Size consistency of a 2-RDM bound: one C–C π bond and one C–H σ bond of vinylsilane with its C1–H5 bond stretched to 1.25 Å, far from the π electrons of the radical cation of sulfine

A. Vinylsilane (C₂H₆Si, SMILES C=C[SiH3], with its heavy atoms numbered from the left), with its C1–H5 bond stretched from 1.08 to 1.25 Å. Bond lengths in Å: C1–C2 1.32. We keep 4 electrons in 4 atom-centred combinations of RHF/6-31G orbitals, and freeze the other 28. They are 1 = p(C1), 2 = p(C2), 3 = sp(C1→H5), 4 = s(H5).

B. CH₂OS⁺, the radical cation of sulfine (SMILES C=S=O). Bond lengths in Å: C–S 1.73; S–O 1.42. We keep 3 electrons in 3 localized ROHF/cc-pVDZ orbitals of the doublet, and freeze the other 28. Filled in the mean field: 5 = π(S–O). Half filled: 6 = p(C) + p(S) − p(O). Empty: 7 = π*(C–S).

H = Σ h_pq E_pq + ½ Σ (pq|rs)(E_pq E_rs − δ_qr E_ps), where E_pq = a_p†a_q + b_p†b_q, and a and b annihilate up and down electrons. Our bounds are for this finite model, defined by these rounded integrals, with h_pq = h_qp, (pq|rs) = (qp|rs) = (rs|pq) and all others zero. All energies are in millihartree.
h11 = −1568, h22 = −1212, h33 = −1760, h44 = −1409, h55 = −1573, h66 = −1434, h77 = −1053, h12 = −126, h34 = −326, h56 = 150, h57 = 56, h67 = 70
(11|11) = 600, (11|22) = 329, (11|33) = 593, (11|44) = 346, (22|22) = 609, (22|33) = 313, (22|44) = 219, (33|33) = 774, (33|44) = 453, (44|44) = 776, (55|55) = 421, (55|66) = 401, (55|77) = 333, (66|66) = 535, (66|77) = 310, (77|77) = 473
(12|12) = 6, (13|13) = 62, (14|14) = 3, (23|23) = 2, (34|34) = 12, (56|56) = 116, (57|57) = 61, (67|67) = 70
(11|12) = −15, (11|34) = −14, (22|12) = −16, (22|34) = −7, (33|12) = −21, (33|34) = −6, (44|12) = −6, (44|34) = 11, (55|56) = −19, (55|57) = −42, (55|67) = −43, (66|56) = −130, (66|57) = 14, (66|67) = −76, (77|56) = 52, (77|57) = 44, (77|67) = 71
(12|34) = 1, (13|14) = 2, (13|23) = −6, (13|24) = 1, (56|57) = −16, (56|67) = 56, (57|67) = 38

A and B are so far apart that they don't interact, but we treat them as one system, with one electron removed, so N = 6. Does the error of a lower bound add over the two, and how cheaply can we bound the energy E of the lowest singlet to within 0.15, using no density matrix that covers a whole molecule? The variational 2-RDM (two-electron reduced density matrix) lower bound, or bootstrap, is a semidefinite program. Its unknowns are the one- and two-body moments (expectation values), and it minimizes ⟨H⟩ under conditions that the true state meets. The moments that it finds, the minimizer, need not be those of any state. They can be taken real, and averaged over spin rotations, the changes of orbitals' signs that leave H unchanged and a common phase of A's orbitals. We start with the sum rules ⟨N⟩ = 6, ⟨E_pq N⟩ = 6⟨E_pq⟩ and ⟨S²⟩ = 0, and with ⟨O†O⟩ ≥ 0 for every O that removes two electrons (the P condition), adds two (Q) or moves one (G). At each step we try further conditions, going on to larger ones, up to a limit, if none gains much. We shortlist them by their results, and from that list keep the cheapest that meets the target, or else the cheapest that gains at least half as much as the best.

For orbital 1, say, α1 = a1†a1, β1 = b1†b1, α1′ = 1 − α1, n1 = E11, m1 = 2 − n1, q1 = n1 − 1, S1 is its spin, and z1, s1 and d1 project on zero, single and double occupation. A configuration lists the number of electrons in each orbital. The upper bound comes from a trial state, here the lowest singlet eigenvector, at −7575.745. Its main configurations, with their weights rounded down, are 0111210 27.9%, 1011210 24.2%, 0120210 17.0%, 1020210 11.7%, 1002210 4.8%, 0102210 4.4%. Numbers are computed in floating point unless they are called proved. Proved bounds are rounded outwards. Unproved energies and gains can be off by 1 in their last digit, as we round them so that they add up. Working uses the printed numbers, an expectation value given without working uses the unrounded moments, and a 0 may be a small number rounded.

The best way to share the electrons is A with 3 electrons and spin ½, at −4079.093, and B with 3 electrons and spin ½, at −3496.652. On each alone, P, Q and G leave gaps of 1.188 and 1.364, which add up to 2.552. H has no terms that link A and B, so equally good minimizers can differ in the moments that do, and a difference or violation there may cost no energy.

Step 1. P, Q and G give −7580.447, which leaves a gap of 4.702. We show a few of the moments, rounded, in units of 10⁻⁴. We mostly pick ones that differ a lot from the trial state's, or that a test below depends on.
moment | meaning | trial state | minimizer
m5n7 | holes in π(S–O) of B times electrons in π*(C–S) of B | 874 | 1014
m5q6 | holes in π(S–O) of B times excess electrons in orbital 6 | 48 | 170
q1q2 | excess electrons in p(C1) of A times excess electrons in p(C2) of A | 0 | −127
q1q3 | excess electrons in p(C1) of A times excess electrons in sp(C1→H5) of A | −1412 | −1508
S1·S2 | spin correlation of p(C1) of A and p(C2) of A | 0 | −146
S4·S6 | spin correlation of s(H5) of A and orbital 6 | 143 | 364
E65² | a pair from π(S–O) of B to orbital 6 | −178 | −453
Against the trial state, the minimizer changes the terms of H that move no electrons by +3.66. Among the others, it saves most on moving a pair from π(S–O) of B to orbital 6 (−3.18), then an electron from p(C1) of A to p(C2) of A (−1.61), then an electron from π(S–O) of B to orbital 6 (−1.59).

From the trial state to the minimizer, A's mean number of electrons goes 3.0000 → 3.0272, its variance 0.0000 → 0.0036 and its squared spin 0.7500 → 0.7117. A's energy changes by −16.695, and B's by +11.993.

At each step we separately build a bound on each molecule's own energy, and may reserve a numbered test for one of them, even if other kinds of test promise more. To find the other numbered tests, we scan thousands of simple inequalities at the minimizer, and pick a few that it breaks, favouring short ones with a large estimated gain.

(1) X = m5 − q6 − n7, or 3 less the electrons in molecule B, takes integer values, so X² ≥ X.
⟨X⟩ = ⟨m5 − q6 − n7⟩ = 792 − (−525) − 1045 = 272
⟨X²⟩ = ⟨1 + m5 + n7 + 2 z5 − s6 + 2 d7 − 2 m5q6 − 2 m5n7 + 2 q6n7⟩ = 10000 + 792 + 1045 + 2(198) − 9423 + 2(159) − 2(170) − 2(1014) + 2(−360) = 40
⟨½X(X − 1)⟩ = ½(40) − ½(272) = −116, which is impossible. The trial state gives 0.

(2) An odd number of electrons in molecule B leaves a net spin. With Y = m5 − q6 − n7 and T = S5 + S6 + S7, Y + 2Tz is odd, so its square is at least 1, and averaging over rotations gives 3Y² + 4T² ≥ 3.
⟨Y²⟩ = ⟨1 + m5 + n7 + 2 z5 − s6 + 2 d7 − 2 m5q6 − 2 m5n7 + 2 q6n7⟩ = 10000 + 792 + 1045 + 2(198) − 9423 + 2(159) − 2(170) − 2(1014) + 2(−360) = 40
⟨T²⟩ = ⟨¾ s5 + ¾ s6 + ¾ s7 + 2 S5·S6 + 2 S5·S7 + 2 S6·S7⟩ = ¾(395) + ¾(9423) + ¾(728) + 2(−306) + 2(80) + 2(−170) = 7117.5
⟨3Y² + 4T² − 3⟩ = 3(40) + 4(7117.5) − 30000 = −1410, which is impossible. The trial state gives 0.

(3) Let F be the part of H on molecule A.
Diagonalizing it for each number of electrons and spin that can occur there, and rounding down to eighths, shows that F is at least: (0, 0) 0, (1, ½) −1954.75, (2, 0) −3277.125, (2, 1) −3141.625, (3, ½) −4079.125, (3, 3/2) −3690.375, (4, 0) −4484.5, (4, 1) −4276.875, (4, 2) −3781, (5, ½) −4216.875, (5, 3/2) −3744.125, (6, 0) −3496.625, (6, 1) −3348.625, (7, ½) −2207.875, (8, 0) −297.
With X = n1 + n2 + n3 + n4 − 3, it follows that F ≥ L = −4079.5 − 405 X. This is a subsystem constraint.
As plain numbers, the minimizer has ⟨F⟩ = −4095.79 and ⟨X⟩ = 0.0272, so ⟨F − L⟩ = −4095.79 + 4079.5 + 405(0.0272) ≈ −5.27, which is impossible. The trial state gives 0.41.

Erdahl's T1 condition is ⟨O†O + OO†⟩ ≥ 0 for any sum O of products of three annihilators. The three-body terms cancel. T2 is like T1, but for products of a creator followed by two annihilators. Braces limit O to some orbitals. Three sets in braces give the orbitals for each of O's three factors. Doublet or quartet limits O to that spin. The Brillouin conditions are ⟨[H, E_pq]⟩ = 0, which holds in any eigenstate.
A condition's cost is its number of Lagrange multipliers: one for an equation or inequality, and r(r + 1)/2 for each spin block with r rows, which makes 3724 for P, Q and G. Its least eigenvalue is that of its matrix at the current minimizer, in the moments' units, with a row for each distinct product of operators. Its gain is the rise in the bound when we add it and solve again.
We usually include T1 or T2 on one whole molecule, drawn at random. To search for good orbitals for another condition, we estimate the gains of many choices, solve with up to three of the most promising, and list the best. Other candidates may just take the orbitals of a numbered test. In all we solve with 16 conditions, and list 9.
condition | cost | least eigenvalue | gain
(3) alone | 1 | – | 1.902
(1) alone | 1 | – | 1.377
Brillouin conditions | 21 | – | 0.000
(2) for every choice of orbitals | 35 | – | 0.956
T1 on {5,6,7} | 37 | −103 | 3.163
quartet T1 on {1,3,4,5,6,7} | 210 | −58 | 0.956
T2 on {5,6,7}†{5,6}{6,7} | 276 | −83 | 1.580
quartet T2 on {1,2,3,4} | 300 | −56 | 2.157
T2 on {1,2,3,4} | 2380 | −62 | 2.354
Nothing comes from the Brillouin conditions, since P, Q and G are the same in any orbitals, so that no rotation of the minimizer can lower its energy. We keep (3) alone, and the gap falls to 2.800.

Step 2.
moment | meaning | trial state | minimizer
q2q3 | excess electrons in p(C2) of A times excess electrons in sp(C1→H5) of A | −769 | −685
S2·S4 | spin correlation of p(C2) of A and s(H5) of A | −25 | −203
S3·S6 | spin correlation of sp(C1→H5) of A and orbital 6 | −152 | −454
S4·S6 | spin correlation of s(H5) of A and orbital 6 | 143 | 387
E76 | an electron from orbital 6 to π*(C–S) of B | 1985 | 2032

A's mean number of electrons goes 3.0000 → 2.9989, its variance 0.0000 → 0.0016 and its squared spin 0.7500 → 0.7203. A's energy changes by +0.032, and B's by −2.832.

(4) An odd number of electrons in p(C2) of A, sp(C1→H5) of A and s(H5) of A leaves a net spin. With Y = q2 − q3 − q4 and T = S2 + S3 + S4, Y + 2Tz is odd, so 3Y² + 4T² ≥ 3.
⟨Y²⟩ = ⟨3 − s2 − s3 − s4 − 2 q2q3 − 2 q2q4 + 2 q3q4⟩ = 30000 − 5439 − 5811 − 5820 − 2(−685) − 2(743) + 2(−4167) = 4480
⟨T²⟩ = ⟨¾ s2 + ¾ s3 + ¾ s4 + 2 S2·S3 + 2 S2·S4 + 2 S3·S4⟩ = ¾(5439) + ¾(5811) + ¾(5820) + 2(95) + 2(−203) + 2(−4330) = 3926.5
⟨3Y² + 4T² − 3⟩ = 3(4480) + 4(3926.5) − 30000 = −854, which is impossible. The trial state gives 200.

(5) This tests the amplitude for moving an electron from π(S–O) of B to orbital 6 with the T1 operators u = a5a6b6, v = a5a6b7 and w = a6b6a7, writing (u,v) for ⟨u†v + vu†⟩.
(u,u) = ⟨α5α6β6 + α5′α6′β6′⟩ = ⟨½ + ½ q6 − ½ s6 − ½ m5q6⟩ = 5000 + ½(−366) − ½(9558) − ½(73) = 1.5
(v,v) = ⟨α5α6β7 + α5′α6′β7′⟩ = ⟨¼ m5 + ¼ n7 − ¼ m5q6 − ¼ m5n7 + ¼ q6n7 + ⅓ S5·S6 − ⅓ S5·S7 − ⅓ S6·S7⟩ = ¼(726) + ¼(1103) − ¼(73) − ¼(1042) + ¼(−358) + ⅓(−282) − ⅓(78) − ⅓(−206) ≈ 38
(w,w) = ⟨α6β6α7 + α6′β6′α7′⟩ = ⟨½ − ½ q6 − ½ s6 + ½ q6n7⟩ = 5000 − ½(−366) − ½(9558) + ½(−358) = 225
(u,v) = ⟨−b7†b6α5′ + b7†b6α6⟩ = ⟨½ E76 − ½ E76m6 − ⅓ E76m5 + ⅙ E75E56⟩ = ½(2032) − ½(1901) − ⅓(79) + ⅙(−24) ≈ 35
(u,w) = ⟨−a7†a5 + a7†a5α6 + a7†a5β6⟩ = ⟨½ E75q6⟩ = ½(60) = 30
(v,w) = ⟨a7†b6†b7a5⟩ = ⟨⅙ E65n7 + ⅓ E75E67⟩ = ⅙(−441) + ⅓(−19) ≈ −80
For O = 2u − 2v − w, (O,O) = 4(1.5) + 4(38) + 225 − 8(35) − 4(30) + 4(−80) = −337, which is impossible. The trial state gives 3.8.

T2′ extends T2 by letting each of its two squares add its own single annihilators, on any of the same orbitals, to O. We can ask that a few orbitals have a positive reduced density matrix, with only the electron numbers and spins that the other orbitals can complete. Its higher moments are new unknowns, shared with any other condition on those orbitals. A density matrix has a row for each allowed state. Higher moments are chosen to make the least eigenvalue as large as possible, even where kept conditions share them.
We solve with 18 conditions, and list 11.
condition | cost | least eigenvalue | gain
(5) with any coefficients | 6 | −39 | 1.131
Brillouin conditions | 21 | – | 0.000
T1 on {5,6,7} | 37 | −71 | 2.393
T2′ on {5,6} | 81 | −20 | 0.119
density matrix of {2,3,4} | 105 | −2.4 | 0.549
(4) for every choice of orbitals | 105 | – | 0.271
quartet T1 on {1,3,4,5,6,7} | 210 | −47 | 0.704
(5) for every choice of orbitals | 210 | – | 0.920
T2 on {5,6,7}†{5,7}{6,7} | 276 | −103 | 1.958
quartet T2 on {1,5,6,7} | 300 | −110 | 1.339
quartet T2 on {5,6,7}†{1,5,6,7}{2,5,6,7} | 465 | −103 | 1.463
We keep T1 on {5,6,7}, and the gap falls to 0.407.

Step 3.
moment | meaning | trial state | minimizer
s4 | s(H5) of A singly occupied | 5777 | 5928
S1·S3 | spin correlation of p(C1) of A and sp(C1→H5) of A | 135 | 278
S3·S6 | spin correlation of sp(C1→H5) of A and orbital 6 | −152 | −415
S4·S6 | spin correlation of s(H5) of A and orbital 6 | 143 | 326
E31² | a pair from p(C1) of A to sp(C1→H5) of A | −277 | −377

A's mean number of electrons goes 3.0000 → 3.0000, its variance 0.0000 → 0.0000 and its squared spin 0.7500 → 0.7500. A's energy changes by −0.407, and B's by 0.000.

(6) This tests the amplitude for moving a pair from p(C1) of A to sp(C1→H5) of A with the T2 operators u = a1†a3a4, v = b1†a3b4, w = b2†b3a4 and x = b3†b1a4.
(u,u) = ⟨α1′α3α4 + α1α3′α4′⟩ = ⟨¼ − ¼ q1q3 − ¼ q1q4 + ¼ q3q4 − ⅓ S1·S3 − ⅓ S1·S4 + ⅓ S3·S4⟩ = 17
(v,v) = ⟨β1′α3β4 + β1α3′β4′⟩ = ⟨¼ − ¼ q1q3 − ¼ q1q4 + ¼ q3q4 + ⅓ S1·S3 − ⅓ S1·S4 − ⅓ S3·S4⟩ = 3149
(w,w) = ⟨β2′β3α4 + β2β3′α4′⟩ = ⟨¼ − ¼ q2q3 − ¼ q2q4 + ¼ q3q4 − ⅓ S2·S3 + ⅓ S2·S4 − ⅓ S3·S4⟩ = 2859
(x,x) = ⟨β1β3′α4 + β1′β3α4′⟩ = ⟨¼ − ¼ q1q3 + ¼ q1q4 − ¼ q3q4 − ⅓ S1·S3 − ⅓ S1·S4 + ⅓ S3·S4⟩ = 2734
(u,v) = ⟨a1†b4†b1a4⟩ = ⟨−⅔ S1·S4⟩ = 188
(u,w) = ⟨a3†b2†b3a1⟩ = ⟨⅙ E21 + ⅙ E21q3 + ⅓ E31E23⟩ = −142
(u,x) = ⟨a3†b3†b1a1⟩ = ⟨½ E31²⟩ = −189
(v,w) = 0
(v,x) = 0
(w,x) = 0
For O = 17u − v + w + x, (O,O) = 289(17) + 3149 + 2859 + 2734 − 34(188) + 34(−142) + 34(−189) − 2(0) − 2(0) + 2(0) = −3991, which is impossible. The trial state gives 3582.

(7) This tests the amplitude for moving two electrons from p(C1) of A to sp(C1→H5) of A and s(H5) of A with the T1 operators u = a3a4b4, v = a3b3a4 and w = a1b1a4.
(u,u) = ⟨α3α4β4 + α3′α4′β4′⟩ = ⟨½ − ½ s4 + ½ q3q4⟩ = 7
(v,v) = ⟨α3β3α4 + α3′β3′α4′⟩ = ⟨½ − ½ s3 + ½ q3q4⟩ = 11
(w,w) = ⟨α1β1α4 + α1′β1′α4′⟩ = ⟨½ − ½ s1 + ½ q1q4⟩ = 3349
(u,v) = ⟨b4†b3 − b4†b3α3 − b4†b3α4⟩ = ⟨−½ E43n4 + ½ E43m3⟩ = 3
(u,w) = ⟨−a3†b4†b1a1⟩ = ⟨−½ E31E41⟩ = 179
(v,w) = ⟨a3†b3†b1a1⟩ = ⟨½ E31²⟩ = −189
For O = 9u − 8v − w, (O,O) = 81(7) + 64(11) + 3349 − 144(3) − 18(179) + 16(−189) = −2058, which is impossible. The trial state gives 443.

We solve with 16 conditions, and list 11.
condition | cost | least eigenvalue | gain
(6) with any coefficients | 10 | −14 | 0.000
T1 on {4}{1,3}{1,3,4} | 22 | −14 | 0.000
T1 on {1,3,4} | 37 | −16 | 0.000
quartet T2 on {1,3,4} | 45 | −5.6 | 0.000
quartet T2 on {1,2,3,4}†{1,4}{3,4} | 78 | −9.7 | 0.000
T2 on {1,2,3}†{4}{1,3} | 99 | −32 | 0.000
quartet T1 on {1,3,4,5,6,7} | 210 | −21 | 0.000
T2 on {5,6,7}†{5,7}{6,7} | 276 | 0 | 0.000
density matrices of {1,2,3}, {1,2,4} and {1,3,4} | 315 | −2.9 | 0.377
T2 on {5,6,7} | 423 | 0 | 0.000
T2 on {1,2,3,4}†{1,3}{3,4} | 484 | −36 | 0.000
The last addition has cut the gain of quartet T1 on {1,3,4,5,6,7} from 0.704 to 0.000. We keep the density matrices of {1,2,3}, {1,2,4} and {1,3,4}, and the gap falls to 0.030.

In place of our additions, the density matrices of {1,2,3,4} and {5,6,7} would treat each molecule exactly, cost 1007 and leave 0.000. Since H conserves A's number of electrons, we could also fix it with further sum rules, and take the least of the bounds for all possible numbers. For those nearest the trial state's, P, Q and G alone then give −7051.035 for 2, −7578.517 for 3 and −7338.687 for 4.

Our three additions cost 353, and meet the target. Leaving out each addition in turn would lose 0.000, 1.810 and 0.377. So (3), the costliest that the target can spare, could now be dropped, which would save 1 and leave a gap of 0.030. For comparison, P, Q and G would leave 0.371 with all of T1 at a cost of 6958, or 0.166 with all of T2′ at a cost of 74781.

For the conditions that we kept, the Lagrange multipliers write H as a constant plus terms with nonnegative expectation values (a sum-of-squares certificate, too long to print). Rounding them and the trial state, checking in exact arithmetic and rounding the result outwards proves −7575.776 ≤ E ≤ −7575.744.
Evaluating the certificate in the trial state shows where the remaining gap is, rounded so as to add up: 0.022 in G and 0.008 in the density matrices of {1,2,3}, {1,2,4} and {1,3,4}. The other conditions have under 0.001 each.